Raising a lower bound with dressed operators: 10 electrons in 8 orbitals of fulminic acid with its C–N bond stretched to 1.85 Å

Fulminic acid (CHNO, SMILES C#[N+][O-]), with its C–N bond stretched from 1.15 to 1.85 Å. It lies along z. Bond lengths in Å: N–O 1.18. We keep 10 electrons in 8 atom-centred combinations of RHF/cc-pVDZ orbitals, and freeze the other 12. They are 1 = sp(N→O), 2 = sp(O→N), 3 = px(N), 4 = px(O), 5 = py(N), 6 = py(O), 7 = px(C), 8 = py(C).

Let a_p and b_p remove an up and a down electron from orbital p, and E_pq = a_p†a_q + b_p†b_q. Then H = Σ h_pq E_pq + ½ Σ (pq|rs) (E_pq E_rs − δ_qr E_ps) is defined by these rounded integrals, with h_pq = h_qp and (pq|rs) = (qp|rs) = (rs|pq). Any others are set to zero. That can drop small repulsion integrals, apart from their mean field, which we add to h. With that and the rounding, this H is only a model of the active space. Energies are in millihartree.
h11 = −5092, h22 = −5522, h33 = −4425, h44 = −4782, h55 = −4425, h66 = −4782, h77 = −2738, h88 = −2738, h12 = −800, h34 = −176, h37 = 50, h47 = −22, h56 = −176, h58 = 50, h68 = −22
(11|11) = 984, (11|22) = 646, (11|33) = 735, (11|44) = 492, (11|55) = 735, (11|66) = 492, (11|77) = 247, (11|88) = 247, (22|22) = 1110, (22|33) = 466, (22|44) = 825, (22|55) = 466, (22|66) = 825, (22|77) = 189, (22|88) = 189, (33|33) = 737, (33|44) = 390, (33|55) = 661, (33|66) = 382, (33|77) = 269, (33|88) = 266, (44|44) = 818, (44|55) = 382, (44|66) = 736, (44|77) = 174, (44|88) = 173, (55|55) = 737, (55|66) = 390, (55|77) = 266, (55|88) = 269, (66|66) = 818, (66|77) = 173, (66|88) = 174, (77|77) = 553, (77|88) = 498, (88|88) = 553
(12|12) = 20, (13|13) = 78, (14|14) = 6, (15|15) = 78, (16|16) = 6, (17|17) = 2, (18|18) = 2, (23|23) = 3, (24|24) = 85, (25|25) = 3, (26|26) = 85, (34|34) = 5, (35|35) = 38, (37|37) = 4, (46|46) = 41, (56|56) = 5, (58|58) = 4, (78|78) = 28
(11|12) = 38, (11|34) = 13, (11|37) = −29, (11|56) = 13, (11|58) = −29, (22|12) = 23, (22|34) = 9, (22|37) = −15, (22|47) = 6, (22|56) = 9, (22|58) = −15, (22|68) = 6, (33|12) = 8, (33|37) = −20, (33|58) = −18, (44|12) = −2, (44|34) = −2, (44|37) = −10, (44|47) = 6, (44|56) = −2, (44|58) = −10, (44|68) = 5, (55|12) = 8, (55|37) = −18, (55|58) = −20, (66|12) = −2, (66|34) = −2, (66|37) = −10, (66|47) = 5, (66|56) = −2, (66|58) = −10, (66|68) = 6, (77|34) = −5, (77|37) = −8, (77|47) = 9, (77|56) = −5, (77|58) = −8, (77|68) = 8, (88|34) = −5, (88|37) = −8, (88|47) = 8, (88|56) = −5, (88|58) = −8, (88|68) = 9
(12|34) = 7, (12|56) = 7, (13|14) = 13, (13|17) = −8, (13|23) = 4, (13|24) = 22, (14|17) = −2, (14|23) = 3, (14|24) = 6, (15|16) = 13, (15|18) = −8, (15|25) = 4, (15|26) = 22, (16|18) = −2, (16|25) = 3, (16|26) = 6, (17|24) = −3, (18|26) = −3, (23|24) = 8, (25|26) = 8, (34|56) = 4, (35|46) = 4, (35|78) = 2, (37|58) = 3

E₀ is the lowest energy of this finite-basis H for 10 electrons with total spin 0. ⟨H⟩ is linear in the moments γ_pq = ⟨E_pq⟩ and Γ(pq|rs) = ⟨E_pq E_rs⟩ − δ_qr γ_ps, the spin-free one- and two-electron reduced density matrices (RDMs). As H is real, we can take the state to be real, with γ_pq = γ_qp and Γ(pq|rs) = Γ(rs|pq) = Γ(qp|sr). Minimizing ⟨H⟩ over all values of the moments that meet a chosen set of necessary conditions is a semidefinite program, and gives a lower bound (the variational 2-RDM method, or bootstrap).

Our operators are the excitations E_pq, the triplet excitations M_pq = √6 b_p†a_q, the singlet pairs S_pq = b_q a_p + b_p a_q, the triplet pairs T_pq = √6 a_q a_p, the hole pairs S† and T†, and c_p = √2 a_p and c†. The square roots only clear fractions. Averaging a state over all directions of its spin leaves γ and Γ unchanged, so we always do so, for trial states too. Then γ and Γ determine the averages of our operators' products. Normal ordering gives
⟨S_pq†S_rs⟩ = Γ(pr|qs) + Γ(ps|qr)
⟨T_pq†T_rs⟩ = Γ(pr|qs) − Γ(ps|qr)
For holes, add 2δ_pq w_rs + 2δ_rs w_pq − δ_ps w_rq − δ_rq w_ps to each Γ(pq|rs), where w = δ − γ.

The N-representability conditions that we impose are:
- Sum rules, two for the number of electrons and one for the total spin: Σ γ_pp = 10, Σ_r Γ(pq|rr) = 9γ_pq and Σ_r Γ(pr|rq) = −3γ_pq.
- Box bounds: 0 ≤ γ_pp ≤ 2, 0 ≤ Γ(pp|qq) ≤ 4, and any other γ is within ±1 and Γ within ±2.
- ⟨A†A⟩ ≥ 0 for each single operator A above.
- The square O†O has ⟨O†O⟩ ≥ 0 for every real combination O of the operators in a chosen basis, so that their moment matrix ⟨A†B⟩ is positive semidefinite. It has a block for each type of operator, and the constant 1 counts as type E. Complete blocks give the P (S, T), Q (S†, T†) and G (E, M) conditions.

This H is small enough to diagonalize, so we do that first. To make a trial state, we take the main kets of the exact lowest state, and optimize and round their amplitudes. This trial state, which we don't normalize, gives an upper bound. In its kets, pq creates the singlet pair a_p†b_q† + a_q†b_p†, and pp creates a_p†b_p†.
ψ = 20|12 34 58 66 77⟩ + 20|12 37 44 56 88⟩ + 19|11 37 44 66 88⟩ + 19|11 44 58 66 77⟩ + 19|22 34 58 66 77⟩ + 19|22 37 44 56 88⟩ + 18|11 37 44 58 66⟩ − 18|12 33 47 66 88⟩ + 18|12 37 44 58 66⟩ + 18|12 37 44 66 88⟩ − 18|12 44 55 68 77⟩ + 18|12 44 58 66 77⟩ − 17|22 33 47 66 88⟩ − 17|22 44 55 68 77⟩ + 16|11 34 58 66 77⟩ + 16|11 37 44 56 88⟩ − 16|12 33 47 58 66⟩ − 16|12 37 44 55 68⟩ − 16|22 33 47 58 66⟩ − 16|22 37 44 55 68⟩ − 14|11 33 47 66 88⟩ − 14|11 44 55 68 77⟩ + 14|22 37 44 58 66⟩ + 14|22 37 44 66 88⟩ + 14|22 44 58 66 77⟩ − 13|22 33 47 56 88⟩ − 13|22 34 55 68 77⟩ − 12|11 33 47 58 66⟩ − 12|11 37 44 55 68⟩ + 11|12 33 44 56 88⟩ + 11|12 33 44 66 88⟩ − 11|12 33 47 56 88⟩ + 11|12 34 55 66 77⟩ − 11|12 34 55 68 77⟩ + 11|12 44 55 66 77⟩ + 11|22 33 44 56 88⟩ + 11|22 33 58 66 77⟩ + 11|22 34 55 66 77⟩ + 11|22 37 44 55 88⟩ + 10|11 33 44 66 88⟩ + 10|11 44 55 66 77⟩ + 10|22 33 47 55 68⟩ + 9|12 33 58 66 77⟩ + 9|12 37 44 55 88⟩ + 8|11 33 44 56 88⟩ + 8|11 34 55 66 77⟩ + 8|12 33 47 55 68⟩ + 8|22 33 44 66 88⟩ + 8|22 44 55 66 77⟩ − 7|11 33 47 56 88⟩ − 7|11 34 55 68 77⟩ + 6|11 33 58 66 77⟩ + 6|11 37 44 55 88⟩ + 5|11 33 47 55 68⟩ + 5|11 34 66 77 88⟩ + 5|11 44 56 77 88⟩ + 5|11 44 66 77 88⟩ + 5|12 34 66 77 88⟩ + 5|12 44 56 77 88⟩ + 5|22 33 44 55 88⟩ − 5|22 33 47 55 88⟩ + 5|22 33 55 66 77⟩ − 5|22 33 55 68 77⟩ + 4|11 33 44 58 66⟩ + 4|11 37 44 55 66⟩ + 4|12 33 44 55 88⟩ + 4|12 33 44 58 66⟩ + 4|12 33 55 66 77⟩ + 4|12 34 56 77 88⟩ + 4|12 37 44 55 66⟩ + 4|12 44 66 77 88⟩ + 4|22 34 56 77 88⟩ + 4|22 34 66 77 88⟩ + 4|22 44 56 77 88⟩ − 3|12 33 44 55 68⟩ − 3|12 33 47 55 66⟩ − 3|12 33 47 55 88⟩ − 3|12 33 55 68 77⟩ − 3|22 33 44 55 68⟩ + 3|22 33 44 58 66⟩ − 3|22 33 47 55 66⟩ + 3|22 37 44 55 66⟩ + 2|11 34 56 77 88⟩ + |11 35 44 66 78⟩ + |12 33 66 77 88⟩ + |12 35 44 66 78⟩ + |12 44 55 77 88⟩
Its energy is U ≈ −25872.295, and its correlation energy, counted from the determinant of its most occupied natural orbitals, is 209. The orbitals hold 0.93, 1.07, 1.14, 1.54, 1.14, 1.54, 1.32 and 1.32 electrons. By the gap we mean U minus the lower bound, and by a gain or loss a rise or fall of the lower bound. We also solve with complete blocks beforehand, and use that bound and E₀ to judge our progress and decide when to stop.

We start with these operators in the basis:
Complete blocks: E, M, S, T
The bound is then −25950.2.

The solver's cost grows with the size of the moment matrix, so here we add dressed operators: fixed combinations of up to 6 terms, each of which takes only one row. To find candidates, we take the matrix that each block would have if it were complete, as 1 − θ times its value at the minimizer plus θ times its value in ψ. We search it for small submatrices with a negative eigenvalue, and round the lowest eigenvectors of the most promising. There are three ways to use each: imposing only its own square, adding it to the basis as one operator, so that it can mix with the others in its block, and adding each of its terms separately. Each way includes the one before. At each step we try each candidate as one operator, and keep the one that gains most. Afterwards we compare the three ways for the winner and a random sample of the others. Choices are made before rounding, and ties or very near ties are broken arbitrarily. Gains, losses and computed bounds follow from the rounded gaps, so a very small gain or loss shows as zero. Moments, matrix entries, weights and other diagnostics are each rounded from unrounded values, so they can disagree in the last digits, or show as zero when small. Numbers are computed in floating point unless they are called proved. Proved bounds are rounded outwards, and the windows between them come from the printed numbers, as do percentages. By the minimizer we mean the optimal moments, taken near their analytic centre if they aren't unique.

The dual solution is a certificate: it writes ⟨H⟩ as the bound plus nonnegative terms, such as weighted squares. A term's slack is its value in ψ, so the slacks add up to the gap and show where the bound, or ψ, falls short. In a tight certificate, an operator's square can therefore have a large weight only if the operator nearly annihilates ψ. A certificate's split into squares isn't unique, so squares that we quote in different places can come from different splits. If a square averages to −v at the minimizer, forcing it up to zero should raise the bound by about kv²/2, where k is its stiffness. A new operator often gains more than that, since it allows other squares too. One extra solve gives the stiffness of every square: 1/k = gᵀ(∇²Φ)⁻¹g, where g is the gradient of that average with respect to the independent moments, and Φ = −μ Σ log det is the interior-point solver's barrier, summed over the blocks and scalar inequalities, at the central path's point with μ = gap/200.

Step 1. The gap is 77.9. We try 11 candidates, and show 5.
Slack in each block or other part of the certificate, leaving out any that rounds to zero: single operators 4, E 53, M 15, S 6.
Terms with most slack, taking at most one from each block: the square of E11 + 0.84 E33 + 0.84 E55 − 6.11 + … with weight 447 has 18; the square of M21 + 0.75 M11 − 0.61 M12 − 0.58 M22 + … with weight 29 has 5; the square of S12 − 0.68 S11 − 0.65 S22 − 0.46 S33 + … with weight 20 has 5.
The off-diagonal moments that lower the minimizer's energy most, relative to ψ, are γ37 = 0.52 (0.58 in ψ; coefficient 100 in ⟨H⟩, counting every term with this moment), γ58 = 0.52 (0.58 in ψ; coefficient 100 in ⟨H⟩) and Γ(35|53) = −0.76 (−0.60 in ψ; coefficient 38 in ⟨H⟩).
The minimizer has Γ(46|46) = −0.09 (0.00 in ψ; coefficient 41 in ⟨H⟩), Γ(44|44) = 1.05 (1.13 in ψ), Γ(66|66) = 1.05 (1.13 in ψ), γ44 = 1.52 and γ66 = 1.52. For O = S44† + S66†,
⟨O†O⟩ = [4 − 4γ44 + 2Γ(44|44)] + [4 − 4γ66 + 2Γ(66|66)] + 4Γ(46|46) = 0.02 + 0.02 − 0.36 = −0.32, against 0.15 in ψ.
θ | O | ⟨O†O⟩ | in ψ | k | kv²/2 | gain from its square | as one operator | as separate terms
0 | S88† + 0.9 S77† + 0.5 S66† + 0.4 S44† + 0.3 S58† | −0.86 | 0.19 | 7.1 | 2.6 | 2.1 | 2.1 | 5.7
0 | S77† + S88† | −0.61 | 0.28 | 15 | 2.8 | 2.3 | 2.3 | 2.3
0.7 | S77† + S88† + 0.6 S44† + 0.6 S66† + 0.4 S37† + 0.4 S58† | −1.2 | 0.05 | 3.9 | 2.8 | 2.1 | 2.1 | 6.4
0.7 | S88† + 0.6 S77† + 0.3 S58† | −0.45 | 0.083 | 35 | 3.5 | 2.7 | 2.7 | 2.8
0 | S44† + S66† | −0.32 | 0.15 | 37 | 1.9 | 2.5 | 2.5 | 2.5
We keep S88† + 0.6 S77† + 0.3 S58†.

Step 2. The gap is 75.2. We try 11 candidates, and show 5.
The minimizer has Γ(46|46) = −0.08 (0.00 in ψ; coefficient 41 in ⟨H⟩) and Γ(44|44) = 1.04 (1.13 in ψ). For A = S44† and B = S66†,
⟨A†A⟩ = 4 − 4γ44 + 2Γ(44|44) = 0
⟨A†B⟩ = 2Γ(46|46) = −0.15, ⟨B†B⟩ = 4 − 4γ66 + 2Γ(66|66) = 0
So O = A + B has ⟨O†O⟩ = −0.30, against 0.15 in ψ.
θ | O | ⟨O†O⟩ | in ψ | k | kv²/2 | gain from its square | as one operator | as separate terms
0 | S44† + S66† | −0.30 | 0.15 | 38 | 1.7 | 1.9 | 1.9 | 2.0
0 | S44† + 0.9 S66† + 0.5 S22† + 0.5 S33† + 0.4 S37† + 0.3 S12† | −0.66 | 0.24 | 19 | 4.1 | 4.5 | 4.6 | 7.0
0 | T34† + T56† + 0.8 T37† + 0.8 T58† | −0.40 | 0.001 | 20 | 1.6 | 2.2 | 2.2 | 3.3
0 | T46† + 0.8 T78† − 0.7 T48† + 0.6 T67† | −0.30 | 0.071 | 12 | 0.5 | 0.7 | 0.7 | 0.7
0.7 | T78† + 0.9 T46† − 0.7 T57† + 0.6 T35† − 0.6 T48† + 0.5 T45† | −0.53 | 0.044 | 5.9 | 0.8 | 0.9 | 0.9 | 1.6
We keep S44† + 0.9 S66† + 0.5 S22† + 0.5 S33† + 0.4 S37† + 0.3 S12†. The operator S12† + 1.1 S22† puts an electron into the bonding combination of sp(N→O) and sp(O→N), φ1 + 1.1φ2 (where φ_p is orbital p), which already holds 1.98 electrons. So its square averages to only 0.044 in ψ, against 1.1 for S12† alone.

Step 3. The gap is 70.6. We try 9 candidates, and show 6.
The minimizer has γ55 = 1.18 (1.14 in ψ) and γ47 = −0.36 (−0.40 in ψ; coefficient −44 in ⟨H⟩). For A = T56†, B = T34†, C = T58† and D = T37†,
⟨A†A⟩ = 6 − 3γ55 − 3γ66 + Γ(55|66) − Γ(56|65) = 0
⟨A†B⟩ = Γ(35|46) − Γ(36|45) = −0.03, ⟨B†B⟩ = 6 − 3γ33 − 3γ44 + Γ(33|44) − Γ(34|43) = 0
⟨A†C⟩ = −3γ68 + Γ(55|68) − Γ(56|85) = −0.08, ⟨B†C⟩ = Γ(35|48) − Γ(38|45) = −0.03, ⟨C†C⟩ = 6 − 3γ55 − 3γ88 + Γ(55|88) − Γ(58|85) = 0.04
⟨A†D⟩ = Γ(35|76) − Γ(36|75) = −0.03, ⟨B†D⟩ = −3γ47 + Γ(33|47) − Γ(34|73) = −0.07, ⟨C†D⟩ = Γ(35|78) − Γ(38|75) = −0.01, ⟨D†D⟩ = 6 − 3γ33 − 3γ77 + Γ(33|77) − Γ(37|73) = 0.04
So O = A + 0.9B + 0.8C + 0.7D has ⟨O†O⟩ = −0.32, against less than 0.001 in ψ.
θ | O | ⟨O†O⟩ | in ψ | k | kv²/2 | gain from its square | as one operator | as separate terms
0 | S44† + 0.7 S33† + 0.6 S34† − 0.5 S88† − 0.3 S47† | −0.36 | 0.10 | 18 | 1.2 | 0.8 | 1.5 | 3.0
0.7 | S44† + 0.8 S34† + 0.5 S33† − 0.5 S88† − 0.2 S58† | −0.33 | 0.020 | 21 | 1.1 | 0.7 | 1.6 | 2.6
0.7 | S44† + 0.8 S34† + 0.4 S33† | −0.19 | 0.005 | 110 | 2.0 | 1.7 | 2.2 | 2.4
0 | S66† + 0.3 S56† | −0.061 | 0.012 | 620 | 1.2 | 1.0 | 1.3 | 1.5
0 | T78† + 0.9 T46† − 0.9 T48† + 0.9 T67† + 0.6 T35† | −0.63 | 0.25 | 5.2 | 1.0 | 1.3 | 1.3 | 1.4
0 | T56† + 0.9 T34† + 0.8 T58† + 0.7 T37† | −0.32 | <0.001 | 26 | 1.3 | 1.7 | 1.7 | 2.5
We keep S44† + 0.8 S34† + 0.4 S33†. The operator S33† + 1.4 S34† puts an electron into the bonding combination of px(N) and px(O), φ3 + 1.4φ4, which already holds 1.95 electrons. So its square averages to only 0.092 in ψ, against 0.50 for S33† alone.

Step 4. The gap is 68.4. We try 11 candidates, and show 5.
The minimizer has Γ(56|56) = 0.00 (0.08 in ψ; coefficient 5 in ⟨H⟩) and Γ(66|66) = 1.05 (1.13 in ψ). For A = S66†, B = S55† and C = S56†,
⟨A†A⟩ = 4 − 4γ66 + 2Γ(66|66) = 0
⟨A†B⟩ = 2Γ(56|56) = 0.01, ⟨B†B⟩ = 4 − 4γ55 + 2Γ(55|55) = 0.29
⟨A†C⟩ = −2γ56 + 2Γ(56|66) = −0.16, ⟨B†C⟩ = −2γ56 + 2Γ(55|56) = −0.38, ⟨C†C⟩ = 2 − γ55 − γ66 + Γ(55|66) + Γ(56|65) = 0.47
So O = A + 0.7B + 0.7C has ⟨O†O⟩ = −0.21, against 0.091 in ψ.
θ | O | ⟨O†O⟩ | in ψ | k | kv²/2 | gain from its square | as one operator | as separate terms
0 | S66† + 0.7 S55† + 0.7 S56† | −0.21 | 0.091 | 72 | 1.6 | 1.5 | 1.9 | 2.8
0.7 | S66† + 0.8 S56† + 0.5 S55† | −0.18 | 0.013 | 88 | 1.4 | 1.6 | 2.2 | 2.8
0 | S66† + 0.8 S55† + 0.5 S56† + 0.3 S58† | −0.26 | 0.11 | 67 | 2.3 | 2.1 | 2.5 | 3.4
0.7 | T56† + 0.8 T58† + 0.6 T34† | −0.15 | <0.001 | 59 | 0.7 | 1.1 | 1.1 | 1.5
0.7 | T46† + 0.9 T78† + 0.6 T35† + 0.6 T36† + 0.6 T38† + 0.5 T67† | −0.46 | 0.030 | 6.5 | 0.7 | 0.7 | 0.7 | 1.6
We keep S66† + 0.8 S55† + 0.5 S56† + 0.3 S58†. The operator S56† + 0.7 S55† puts an electron into the bonding combination of py(O) and py(N), φ6 + 0.7φ5, which already holds 1.95 electrons. So its square averages to only 0.049 in ψ, against 0.41 for S56† alone.

Step 5. The gap is 65.9. We try 11 candidates, and show 5.
The minimizer has Γ(47|68) = −0.05 (0.06 in ψ; coefficient 0 in ⟨H⟩) and Γ(44|66) = 2.21 (2.30 in ψ). For A = S46†, B = S78† and C = S57†,
⟨A†A⟩ = 2 − γ44 − γ66 + Γ(44|66) + Γ(46|64) = 0
⟨A†B⟩ = Γ(47|68) + Γ(48|67) = −0.08, ⟨B†B⟩ = 2 − γ77 − γ88 + Γ(77|88) + Γ(78|87) = 0.05
⟨A†C⟩ = Γ(45|67) + Γ(47|65) = −0.11, ⟨B†C⟩ = −γ58 + Γ(57|78) + Γ(58|77) = −0.13, ⟨C†C⟩ = 2 − γ55 − γ77 + Γ(55|77) + Γ(57|75) = 0.47
So O = A + 0.8B + 0.4C has ⟨O†O⟩ = −0.19, against 0.063 in ψ.
θ | O | ⟨O†O⟩ | in ψ | k | kv²/2 | gain from its square | as one operator | as separate terms
0 | S46† + 0.8 S78† + 0.7 S35† + 0.5 S36† + 0.5 S57† | −0.37 | 0.10 | 19 | 1.3 | 1.2 | 1.2 | 3.1
0 | S46† + 0.8 S78† + 0.4 S57† | −0.19 | 0.063 | 44 | 0.8 | 0.6 | 0.6 | 1.1
0.7 | S46† + 0.8 S78† + 0.6 S35† + 0.6 S45† + 0.4 S38† + 0.4 S57† | −0.33 | 0.009 | 19 | 1.0 | 1.0 | 1.0 | 3.3
0 | S46† + 0.3 S36† | −0.036 | 0.016 | 1600 | 1.0 | 1.5 | 1.5 | 1.5
0.7 | T78† + 0.5 T35† + 0.5 T38† − 0.5 T57† | −0.17 | 0.018 | 45 | 0.7 | 1.2 | 1.2 | 1.3
We keep S46† + 0.3 S36†. The operator S36† + 1.4 S46† puts an electron into the bonding combination of px(N) and px(O), φ3 + 1.4φ4, which already holds 1.95 electrons. So its square averages to only 0.025 in ψ, against 0.21 for S36† alone.

Step 6. The gap is 64.4. We try 10 candidates, and show 5.
The minimizer has Γ(47|68) = −0.05 (0.06 in ψ; coefficient 0 in ⟨H⟩) and Γ(44|66) = 2.22 (2.30 in ψ). For A = S46†, B = S78† and C = S57†,
⟨A†A⟩ = 2 − γ44 − γ66 + Γ(44|66) + Γ(46|64) = 0.02
⟨A†B⟩ = Γ(47|68) + Γ(48|67) = −0.07, ⟨B†B⟩ = 2 − γ77 − γ88 + Γ(77|88) + Γ(78|87) = 0.04
⟨A†C⟩ = Γ(45|67) + Γ(47|65) = −0.10, ⟨B†C⟩ = −γ58 + Γ(57|78) + Γ(58|77) = −0.13, ⟨C†C⟩ = 2 − γ55 − γ77 + Γ(55|77) + Γ(57|75) = 0.46
So O = A + 0.9B + 0.4C has ⟨O†O⟩ = −0.17, against 0.079 in ψ.
θ | O | ⟨O†O⟩ | in ψ | k | kv²/2 | gain from its square | as one operator | as separate terms
0 | S46† + S78† + 0.7 S35† + 0.4 S38† + 0.4 S57† | −0.36 | 0.18 | 14 | 0.9 | 1.0 | 1.0 | 2.0
0 | S46† + 0.9 S78† + 0.4 S57† | −0.17 | 0.079 | 34 | 0.5 | 0.5 | 0.5 | 0.5
0.7 | T46† + 0.9 T78† + 0.6 T35† + 0.6 T36† + 0.6 T38† + 0.5 T67† | −0.48 | 0.030 | 7.0 | 0.8 | 1.0 | 1.0 | 1.9
0 | T78† + 0.8 T46† + 0.5 T35† − 0.5 T48† + 0.5 T67† + 0.4 T38† | −0.44 | 0.11 | 9.4 | 0.9 | 1.3 | 1.3 | 1.9
0 | T46† + T78† − 0.8 T48† + 0.8 T67† + 0.4 T35† | −0.54 | 0.15 | 6.3 | 0.9 | 1.5 | 1.5 | 1.5
We keep T46† + T78† − 0.8 T48† + 0.8 T67† + 0.4 T35†. To see why T78† and T67† go together, note that T78†|12 37 44 58 66⟩ = −T67†|12 37 44 56 88⟩. These kets have amplitudes 18 and 20 in ψ, so they cancel in T78† + 0.9 T67†. Its square averages to 0.16 in ψ, against 0.49 for T78† alone.

Step 7. The gap is 62.9. We try 11 candidates, and show 5.
The minimizer has Γ(48|67) = −0.09 (−0.03 in ψ; coefficient 0 in ⟨H⟩) and Γ(78|87) = −0.89 (−0.80 in ψ; coefficient 28 in ⟨H⟩). For A = S46†, B = S78† and C = S57†,
⟨A†A⟩ = 2 − γ44 − γ66 + Γ(44|66) + Γ(46|64) = 0.02
⟨A†B⟩ = Γ(47|68) + Γ(48|67) = −0.06, ⟨B†B⟩ = 2 − γ77 − γ88 + Γ(77|88) + Γ(78|87) = 0.03
⟨A†C⟩ = Γ(45|67) + Γ(47|65) = −0.11, ⟨B†C⟩ = −γ58 + Γ(57|78) + Γ(58|77) = −0.12, ⟨C†C⟩ = 2 − γ55 − γ77 + Γ(55|77) + Γ(57|75) = 0.46
So O = A + 0.9B + 0.4C has ⟨O†O⟩ = −0.16, against 0.079 in ψ.
θ | O | ⟨O†O⟩ | in ψ | k | kv²/2 | gain from its square | as one operator | as separate terms
0 | S46† + 0.9 S78† + 0.4 S57† | −0.16 | 0.079 | 35 | 0.4 | 0.5 | 0.5 | 0.6
0.7 | S66† − S77† − 0.7 S33† − 0.6 S37† + 0.4 S56† − 0.3 S34† | −0.39 | 0.017 | 5.8 | 0.4 | 0.4 | 0.5 | 2.8
0 | T38† + 0.9 T78† − 0.7 T45† | −0.18 | 0.10 | 21 | 0.3 | 0.5 | 0.5 | 0.6
0.7 | T46† − 0.9 T78† + 0.6 T36† + 0.5 T45† + 0.5 T57† − 0.4 T38† | −0.41 | 0.026 | 12 | 1.0 | 1.4 | 1.5 | 2.2
0 | T12† + T56† | −0.033 | 0 | 670 | 0.4 | 0.6 | 0.6 | 0.6
We keep T46† − 0.9 T78† + 0.6 T36† + 0.5 T45† + 0.5 T57† − 0.4 T38†. The operator T38† + 1.2 T78† puts an electron into the combination of orbitals φ3 + 1.2φ7, which already holds 1.82 electrons. So its square averages to only 0.23 in ψ, against 1.0 for T38† alone.

Step 8. The gap is 61.4. We try 11 candidates, and show 6.
The minimizer has Γ(14|23) = 0.07 (0.00 in ψ; coefficient 6 in ⟨H⟩) and γ33 = 1.166 (1.139 in ψ). For A = T12† and B = T34†,
⟨A†A⟩ = 6 − 3γ11 − 3γ22 + Γ(11|22) − Γ(12|21) = 0
⟨A†B⟩ = Γ(13|24) − Γ(14|23) = −0.018, ⟨B†B⟩ = 6 − 3γ33 − 3γ44 + Γ(33|44) − Γ(34|43) = 0
So O = A + B has ⟨O†O⟩ = −0.036, against 0 in ψ.
θ | O | ⟨O†O⟩ | in ψ | k | kv²/2 | gain from its square | as one operator | as separate terms
0.7 | S78† + 0.9 S46† + 0.7 S35† + 0.6 S45† + 0.5 S57† + 0.4 S38† | −0.42 | 0.012 | 12 | 1.1 | 0.7 | 1.0 | 2.0
0.7 | S46† + S78† − 0.5 S48† + 0.4 S57† | −0.23 | 0.019 | 17 | 0.4 | 0.4 | 0.4 | 0.6
0 | S46† + S78† + 0.4 S38† | −0.21 | 0.10 | 27 | 0.6 | 0.4 | 0.5 | 0.6
0 | T12† + T34† | −0.036 | 0 | 670 | 0.4 | 0.7 | 0.7 | 0.7
0.7 | T56† + 0.8 T34† + 0.7 T37† + 0.5 T12† + 0.5 T58† | −0.20 | <0.001 | 42 | 0.8 | 1.0 | 1.0 | 2.5
0.7 | T34† + 0.8 T47† + 0.7 T56† | −0.12 | 0 | 29 | 0.2 | 0.2 | 0.2 | 0.5
We keep T56† + 0.8 T34† + 0.7 T37† + 0.5 T12† + 0.5 T58†.

Step 9. The gap is 60.4. We try 8 candidates, and show 5.
The minimizer has Γ(14|23) = 0.06 (0.00 in ψ; coefficient 6 in ⟨H⟩) and γ33 = 1.165 (1.139 in ψ). For A = T12† and B = T34†,
⟨A†A⟩ = 6 − 3γ11 − 3γ22 + Γ(11|22) − Γ(12|21) = 0
⟨A†B⟩ = Γ(13|24) − Γ(14|23) = −0.017, ⟨B†B⟩ = 6 − 3γ33 − 3γ44 + Γ(33|44) − Γ(34|43) = 0
So O = A + B has ⟨O†O⟩ = −0.034, against 0 in ψ.
θ | O | ⟨O†O⟩ | in ψ | k | kv²/2 | gain from its square | as one operator | as separate terms
0 | S46† + S78† + 0.6 S35† + 0.5 S45† + 0.4 S57† | −0.38 | 0.14 | 14 | 1.0 | 0.7 | 0.8 | 1.9
0.7 | S77† + 0.7 S37† + 0.5 S33† − 0.3 S66† | −0.13 | 0.014 | 20 | 0.2 | 0.1 | 0.3 | 1.1
0 | T12† + T34† | −0.034 | 0 | 630 | 0.4 | 0.5 | 0.6 | 1.0
0 | T34† + 0.9 T47† | −0.090 | 0 | 50 | 0.2 | 0.3 | 0.3 | 0.6
0.7 | T34† + 0.8 T47† + 0.4 T68† + 0.3 T12† | −0.12 | 0 | 42 | 0.3 | 0.5 | 0.5 | 1.6
We keep S46† + S78† + 0.6 S35† + 0.5 S45† + 0.4 S57†. Note that S78†|12 37 44 55 68⟩ = S57†|12 37 44 56 88⟩. These kets have amplitudes −16 and 20 in ψ, so they cancel in S78† + 0.8 S57†. Its square averages to 0.052 in ψ, against 0.15 for S78† alone.

Step 10. The gap is 59.6. We try 10 candidates, and show 4.
The minimizer has Γ(16|25) = 0.06 (0.00 in ψ; coefficient 6 in ⟨H⟩) and γ55 = 1.158 (1.139 in ψ). For A = T12† and B = T56†,
⟨A†A⟩ = 6 − 3γ11 − 3γ22 + Γ(11|22) − Γ(12|21) = 0
⟨A†B⟩ = Γ(15|26) − Γ(16|25) = −0.016, ⟨B†B⟩ = 6 − 3γ55 − 3γ66 + Γ(55|66) − Γ(56|65) = 0
So O = A + B has ⟨O†O⟩ = −0.032, against 0 in ψ.
θ | O | ⟨O†O⟩ | in ψ | k | kv²/2 | gain from its square | as one operator | as separate terms
0 | S66† − 0.9 S77† − 0.7 S33† − 0.7 S37† − 0.4 S68† | −0.45 | 0.072 | 7.4 | 0.7 | 0.7 | 0.8 | 1.8
0 | T12† + T56† | −0.032 | 0 | 640 | 0.3 | 0.5 | 0.7 | 1.0
0 | T36† − T45† | −0.10 | 0.019 | 67 | 0.3 | 0.4 | 0.4 | 0.5
0.7 | T34† + 0.9 T47† + 0.4 T68† + 0.3 T12† | −0.15 | 0 | 35 | 0.4 | 0.6 | 0.6 | 1.7
We keep S66† − 0.9 S77† − 0.7 S33† − 0.7 S37† − 0.4 S68†.

Step 11. The gap is 58.8. We try 10 candidates, and show 5.
The minimizer has Γ(66|68) = −0.302 (−0.332 in ψ; coefficient 12 in ⟨H⟩) and Γ(67|67) = −0.033 (0.000 in ψ; coefficient 0 in ⟨H⟩). For A = S66†, B = S68†, C = S77† and D = S58†,
⟨A†A⟩ = 4 − 4γ66 + 2Γ(66|66) = 0.06
⟨A†B⟩ = −2γ68 + 2Γ(66|68) = 0.153, ⟨B†B⟩ = 2 − γ66 − γ88 + Γ(66|88) + Γ(68|86) = 0.44
⟨A†C⟩ = 2Γ(67|67) = −0.065, ⟨B†C⟩ = 2Γ(67|87) = 0.014, ⟨C†C⟩ = 4 − 4γ77 + 2Γ(77|77) = 0.10
⟨A†D⟩ = 2Γ(56|86) = −0.17, ⟨B†D⟩ = −γ56 + Γ(56|88) + Γ(58|86) = −0.58, ⟨C†D⟩ = 2Γ(57|87) = 0.08, ⟨D†D⟩ = 2 − γ55 − γ88 + Γ(55|88) + Γ(58|85) = 0.81
So O = A − 0.9B + 0.8C − 0.5D has ⟨O†O⟩ = −0.13, against 0.13 in ψ.
θ | O | ⟨O†O⟩ | in ψ | k | kv²/2 | gain from its square | as one operator | as separate terms
0 | S66† − 0.9 S68† + 0.8 S77† − 0.5 S58† | −0.13 | 0.13 | 10 | 0.1 | 0.1 | 0.2 | 0.6
0 | T12† + T34† | −0.036 | 0 | 640 | 0.4 | 0.7 | 0.8 | 1.1
0 | T12† + T56† | −0.032 | 0 | 640 | 0.3 | 0.5 | 0.7 | 1.0
0.7 | T34† + 0.9 T47† | −0.083 | 0 | 52 | 0.2 | 0.2 | 0.3 | 0.4
0 | T78† + 0.7 T35† + 0.6 T38† − 0.6 T57† | −0.21 | 0.047 | 22 | 0.5 | 0.5 | 0.6 | 0.6
We keep T12† + T34†.

Step 12. The gap is 58.0. We try 8 candidates, and show 5.
Slack by part: E 40, M 10, S 2, S† 5, T† 1.
Terms with most slack: the square of E11 + 0.82 E22 + 0.8 E33 − 6.03 + … with weight 449 has 17.
The minimizer has Γ(18|28) = −0.020 (0.000 in ψ; coefficient 0 in ⟨H⟩) and Γ(88|88) = 0.66 (0.70 in ψ). For A = S12†, B = S22†, C = S88† and D = S11†,
⟨A†A⟩ = 2 − γ11 − γ22 + Γ(11|22) + Γ(12|21) = 1.110
⟨A†B⟩ = −2γ12 + 2Γ(12|22) = −0.891, ⟨B†B⟩ = 4 − 4γ22 + 2Γ(22|22) = 0.72
⟨A†C⟩ = 2Γ(18|28) = −0.040, ⟨B†C⟩ = 2Γ(28|28) = −0.038, ⟨C†C⟩ = 4 − 4γ88 + 2Γ(88|88) = 0.08
⟨A†D⟩ = −2γ12 + 2Γ(11|12) = −1.062, ⟨B†D⟩ = 2Γ(12|12) = 0.826, ⟨C†D⟩ = 2Γ(18|18) = −0.031, ⟨D†D⟩ = 4 − 4γ11 + 2Γ(11|11) = 1.03
So O = A + 0.6B + 0.6C + 0.5D has ⟨O†O⟩ = −0.074, against 0.055 in ψ.
θ | O | ⟨O†O⟩ | in ψ | k | kv²/2 | gain from its square | as one operator | as separate terms
0 | S12† + 0.9 S88† + 0.6 S11† + 0.6 S22† + 0.5 S55† + 0.4 S58† | −0.19 | 0.068 | 10 | 0.2 | 0.0 | 0.4 | 2.3
0 | S12† + 0.6 S22† + 0.6 S88† + 0.5 S11† | −0.074 | 0.055 | 28 | 0.1 | 0.0 | 0.5 | 1.8
0.7 | S12† + 0.9 S88† + 0.6 S11† + 0.6 S22† + 0.5 S58† + 0.4 S55† | −0.18 | 0.018 | 10 | 0.2 | 0.0 | 0.5 | 2.3
0 | T12† + T56† | −0.029 | 0 | 660 | 0.3 | 0.5 | 0.8 | 0.8
0.7 | T34† + 0.9 T47† | −0.083 | 0 | 50 | 0.2 | 0.2 | 0.4 | 0.7
We keep T12† + T56†.

Step 13. The gap is 57.2. We try 11 candidates, and show 5.
Off the diagonal, the energy is lowered most by γ58 = 0.53 (0.58 in ψ; coefficient 100 in ⟨H⟩), γ37 = 0.53 (0.58 in ψ; coefficient 100 in ⟨H⟩), Γ(35|53) = −0.72 (−0.60 in ψ; coefficient 38 in ⟨H⟩) and Γ(26|26) = −0.05 (0.00 in ψ; coefficient 85 in ⟨H⟩).
The minimizer has Γ(34|65) = 0.45 (0.41 in ψ; coefficient 8 in ⟨H⟩) and γ33 = 1.165 (1.139 in ψ). For A = T36† and B = T45†,
⟨A†A⟩ = 6 − 3γ33 − 3γ66 + Γ(33|66) − Γ(36|63) = 0.63
⟨A†B⟩ = Γ(34|65) − Γ(35|64) = 0.668, ⟨B†B⟩ = 6 − 3γ44 − 3γ55 + Γ(44|55) − Γ(45|54) = 0.62
So O = A − B has ⟨O†O⟩ = −0.086, against 0.019 in ψ.
θ | O | ⟨O†O⟩ | in ψ | k | kv²/2 | gain from its square | as one operator | as separate terms
0.7 | S88† + 0.7 S11† + 0.7 S12† + 0.6 S58† + 0.4 S55† | −0.12 | 0.017 | 18 | 0.1 | 0.0 | 0.2 | 2.0
0 | S35† + S46† + 0.8 S45† + 0.4 S38† | −0.16 | 0.083 | 42 | 0.5 | 0.5 | 0.8 | 1.4
0 | T36† − T45† | −0.086 | 0.019 | 66 | 0.2 | 0.2 | 0.2 | 0.3
0 | T78† + 0.7 T35† + 0.6 T38† − 0.6 T57† | −0.19 | 0.047 | 22 | 0.4 | 0.4 | 0.5 | 0.5
0.7 | T56† + 0.9 T68† | −0.082 | 0 | 52 | 0.2 | 0.2 | 0.4 | 0.4
We keep S35† + S46† + 0.8 S45† + 0.4 S38†. Note that S46†|12 34 55 68 77⟩ = S45†|12 34 58 66 77⟩. These kets have amplitudes −11 and 20 in ψ, so they cancel in S46† + 0.55 S45†. Its square averages to 0.0053 in ψ, against 0.062 for S46† alone.

Step 14. The gap is 56.4. We try 9 candidates, and show 4.
The minimizer has Γ(37|58) = 0.04 (0.17 in ψ; coefficient 6 in ⟨H⟩) and Γ(38|57) = 0.01 (−0.09 in ψ; coefficient 0 in ⟨H⟩). For A = T78†, B = T35†, C = T38† and D = T57†,
⟨A†A⟩ = 6 − 3γ77 − 3γ88 + Γ(77|88) − Γ(78|87) = 0.58
⟨A†B⟩ = Γ(37|58) − Γ(38|57) = 0.03, ⟨B†B⟩ = 6 − 3γ33 − 3γ55 + Γ(33|55) − Γ(35|53) = 0.96
⟨A†C⟩ = −3γ37 + Γ(37|88) − Γ(38|87) = −0.58, ⟨B†C⟩ = −3γ58 + Γ(33|58) − Γ(35|83) = −0.66, ⟨C†C⟩ = 6 − 3γ33 − 3γ88 + Γ(33|88) − Γ(38|83) = 0.86
⟨A†D⟩ = 3γ58 + Γ(57|78) − Γ(58|77) = 0.60, ⟨B†D⟩ = 3γ37 + Γ(35|57) − Γ(37|55) = 0.67, ⟨C†D⟩ = Γ(35|87) − Γ(37|85) = −0.83, ⟨D†D⟩ = 6 − 3γ55 − 3γ77 + Γ(55|77) − Γ(57|75) = 0.95
So O = A + 0.7B + 0.6C − 0.5D has ⟨O†O⟩ = −0.18, against 0.044 in ψ.
θ | O | ⟨O†O⟩ | in ψ | k | kv²/2 | gain from its square | as one operator | as separate terms
0.7 | S88† + 0.7 S11† + 0.7 S12† + 0.6 S58† + 0.4 S55† | −0.15 | 0.017 | 17 | 0.2 | 0.1 | 0.3 | 2.2
0.7 | S12† + S88† + 0.6 S11† + 0.6 S22† + 0.5 S58† + 0.4 S55† | −0.27 | 0.025 | 8.4 | 0.3 | 0.1 | 0.6 | 2.5
0 | T36† − T45† | −0.13 | 0.019 | 78 | 0.7 | 0.9 | 1.0 | 1.0
0 | T78† + 0.7 T35† + 0.6 T38† − 0.5 T57† | −0.18 | 0.044 | 24 | 0.4 | 0.5 | 0.6 | 0.6
We keep T36† − T45†. Note that T45†|12 33 47 66 88⟩ = −T36†|12 37 44 56 88⟩. These kets have amplitudes −18 and 20 in ψ, so they cancel in T45† − 0.9 T36†. Its square averages to 0.023 in ψ, against 0.62 for T45† alone.

Step 15. The gap is 55.4. We try 9 candidates, and show 6.
θ | O | ⟨O†O⟩ | in ψ | k | kv²/2 | gain from its square | as one operator | as separate terms
0 | S66† + 0.4 S56† + 0.4 S77† | −0.060 | 0.031 | 80 | 0.1 | 0.1 | 0.4 | 1.2
0.7 | S12† + S88† + 0.6 S11† + 0.6 S22† + 0.6 S58† + 0.4 S55† | −0.21 | 0.012 | 8.3 | 0.2 | 0.0 | 0.6 | 2.7
0.7 | S66† + 0.6 S56† + 0.4 S22† + 0.3 S12† + 0.2 S55† | −0.079 | 0.010 | 220 | 0.7 | 0.6 | 1.3 | 2.4
0 | T34† + T47† | −0.093 | 0 | 38 | 0.2 | 0.2 | 0.3 | 0.3
0 | T78† + 0.7 T35† + 0.7 T38† − 0.5 T57† | −0.17 | 0.048 | 23 | 0.3 | 0.4 | 0.5 | 0.6
0.7 | T47† + 0.7 T34† − 0.7 T58† + 0.5 T68† − 0.3 T37† | −0.16 | <0.001 | 12 | 0.2 | 0.2 | 0.3 | 0.8
We keep S66† + 0.6 S56† + 0.4 S22† + 0.3 S12† + 0.2 S55†. Note that S22†|11 34 58 66 77⟩ = −S12†|12 34 58 66 77⟩. These kets have amplitudes 16 and 20 in ψ, so they cancel in S22† + 0.8 S12†. Its square averages to 0.025 in ψ, against 0.75 for S22† alone.

Step 16. The gap is 54.1. We try 9 candidates, and show 5.
θ | O | ⟨O†O⟩ | in ψ | k | kv²/2 | gain from its square | as one operator | as separate terms
0.7 | S12† + S88† + 0.6 S11† + 0.6 S58† + 0.5 S22† + 0.5 S55† | −0.20 | 0.017 | 8.9 | 0.2 | 0.0 | 0.5 | 1.7
0 | T78† + 0.7 T35† + 0.6 T38† − 0.6 T57† | −0.20 | 0.047 | 24 | 0.5 | 0.6 | 0.7 | 0.8
0 | T56† + 0.9 T68† | −0.11 | 0 | 49 | 0.3 | 0.3 | 0.4 | 0.5
0 | T34† + T47† | −0.11 | 0 | 38 | 0.2 | 0.3 | 0.3 | 0.4
0.7 | T68† + 0.8 T56† + 0.5 T47† − 0.4 T37† − 0.4 T58† | −0.16 | <0.001 | 16 | 0.2 | 0.3 | 0.4 | 1.0
We keep T78† + 0.7 T35† + 0.6 T38† − 0.6 T57†.

Step 17. The gap is 53.4. We try 9 candidates, and show 4.
θ | O | ⟨O†O⟩ | in ψ | k | kv²/2 | gain from its square | as one operator | as separate terms
0 | S55† + 0.9 S33† − 0.8 S77† + 0.7 S58† + 0.5 S34† | −0.29 | 0.29 | 7.6 | 0.3 | 0.3 | 0.4 | 1.3
0 | S55† − 0.9 S77† + 0.7 S58† + 0.6 S33† | −0.19 | 0.33 | 8.7 | 0.2 | 0.1 | 0.3 | 1.2
0 | S26† + 0.7 S16† | −0.017 | 0.012 | 1100 | 0.2 | 0.2 | 0.2 | 0.2
0 | T47† − T58† + 0.9 T68† − 0.6 T37† | −0.17 | 0.001 | 5.2 | 0.1 | 0.1 | 0.1 | 0.5
We keep S55† + 0.9 S33† − 0.8 S77† + 0.7 S58† + 0.5 S34†.

Step 18. The gap is 53.0. We try 9 candidates, and show 5.
θ | O | ⟨O†O⟩ | in ψ | k | kv²/2 | gain from its square | as one operator | as separate terms
0 | S36† − S45† | −0.034 | 0.0064 | 120 | 0.1 | 0.1 | 0.1 | 0.5
0 | S26† + 0.7 S16† | −0.017 | 0.012 | 1100 | 0.2 | 0.2 | 0.2 | 0.2
0 | S78† − 0.8 S67† − 0.4 S45† | −0.065 | 0.041 | 47 | 0.1 | 0.1 | 0.1 | 0.7
0.7 | S12† + S77† + 0.6 S11† + 0.6 S22† + 0.6 S37† + 0.4 S33† | −0.15 | 0.012 | 11 | 0.1 | 0.0 | 0.6 | 1.7
0.7 | S78† − 0.6 S45† − 0.6 S67† + 0.4 S38† + 0.1 S36† | −0.090 | 0.012 | 41 | 0.2 | 0.1 | 0.2 | 1.2
We keep S12† + S77† + 0.6 S11† + 0.6 S22† + 0.6 S37† + 0.4 S33†.

With 18 dressed operators, the bound is −25924.7 and the gap is 52.4. We stop here to keep the program small. The operators' squares alone would leave a gap of 57.6, and their separate terms (35 operators) would leave 48.6.
For comparison, a greedy search with up to 18 plain operators, which also adds many operators at once and prunes them, picks these, with the gap after each: S22†, S33†, S34†, S35†, S44†, S45†, S46†, S55†, S56†, S66†, S77† and S88† → 62.8; S12† → 61.6; S37† → 60.7; S36† → 60.0; S11† → 59.3; S68† → 58.6. It takes one more step, to a gap of 58.2 with 18 operators added in all, but we undo it because it gains less per operator than this search's threshold for a last step, about 1.1% of the gap. For the dressed operators the threshold was 0.5%, so the comparison isn't on equal terms.

Completing every block, which gives all of P, Q and G, would leave a gap of 44.3. Adding the T1 and T2 conditions as well, ⟨O†O + OO†⟩ ≥ 0 for every cubic O, would leave 26.16.

The sum-of-squares certificate for the conditions that we chose, rounded to rational numbers and verified in exact arithmetic, proves E₀ ≥ −25924.7. These are some of its main squares:
weight | operator | slack
775 | E22 + 0.63 E66 + 0.63 E44 − 4.14 + … | 8
505 | E11 + 0.54 E55 + 0.53 E33 − 3.02 + … | 9
108 | E55 + 0.7 E33 − 0.39 E56 − 1.7 + … | 4
93 | E51 + 0.56 E61 − 0.53 E52 + 0.37 E15 + … | 2
88 | E31 + 0.54 E41 − 0.53 E32 + 0.38 E13 + … | 2
53 | M21 − 0.89 M22 − 0.79 M12 + 0.65 M11 + … | 2

With the trial state, we have proved −25924.7 ≤ E₀ ≤ −25872.2, a window of 52.5, or 25% of ψ's correlation energy. Our earlier diagonalization gave E₀ ≈ −25888.3, so the lower bound is off by 36.4 and the upper by 16.1.